An electron outside a charged metal sphere

The sphere has radius a = 15 and charge 2, and the electron has ℓ = 4. At height z, with the centrifugal term included, v = 0.25/z − 0.25/(z + 30) − 17.5/(z + 15)² + 2/(z + 15). In atomic units H = −½ d²/dz² + V on the continuum z > 0, with a hard wall at 0 and V = −v. Enclose E, the second level.

Bounds are rounded outwards (lower ones down, upper ones up). Gaps come from the printed numbers.

Near 0, v ≈ 0.25/z + 17/360, and far out v ≈ 2/(z + 15) − 10/(z + 15)² + 1687.5/(z + 15)⁴.

Some values, each from the unrounded v:
z | z·v | V
0.5 | 0.274 | −0.548
2 | 0.349 | −0.174
4 | 0.448 | −0.112
8 | 0.628 | −0.0785
10 | 0.708 | −0.0708
20 | 1.01 | −0.0504
30 | 1.20 | −0.0400
40 | 1.33 | −0.0333
80 | 1.60 | −0.0200

Temple's E ≥ ⟨H⟩ − variance/(ρ − ⟨H⟩) needs a floor ρ under all but two levels. Counting nodes in a staircase below V gives ρ = −0.0339.

Lehmann's and Ritz's bounds from z (1 + (α − 0.25)z)exp(−αz), with a geometric sequence of α chosen afresh in each row. The moments (uncertified) are Ritz's, and the variance is that of the mixture with the highest Temple bound. Gaps are relative to the binding at the best upper bound.
functions | first α | ratio | ⟨z⟩ | ⟨v⟩ | variance | lower | upper | gap/binding | seconds, given the α
2 | 0.2 | 1.3 | 17.0 | 0.0645 | 4.7e-6 | −0.04677 | −0.04638 | 0.0084 | 0.02
3 | 0.2 | 1.3 | 17.3 | 0.0634 | 1.5e-6 | −0.046487 | −0.046401 | 0.0019 | 0.02
4 | 0.2 | 1.2 | 16.7 | 0.0642 | 1.4e-6 | −0.046487 | −0.046463 | 5.2e-4 | 0.02
6 | 0.2 | 1.2 | 16.7 | 0.0643 | 9.4e-8 | −0.0464810 | −0.0464798 | 2.6e-5 | 0.02
9 | 0.1 | 1.2 | 16.7 | 0.0643 | 8.7e-11 | −0.0464802328 | −0.0464802266 | 1.3e-7 | 0.04

So −0.0464802328 ≤ E ≤ −0.0464802266. Half of the variance comes from z < 5.0 with two functions, and from z < 52 with 9. The state is bound by about 1260 meV, 0.88 nm above the wall on average.

Some low levels:
level | lower | upper
1 | −0.079367 | −0.079366
2 | −0.046481 | −0.046480
3 | −0.033327 | −0.033325
4 | −0.025549 | −0.025548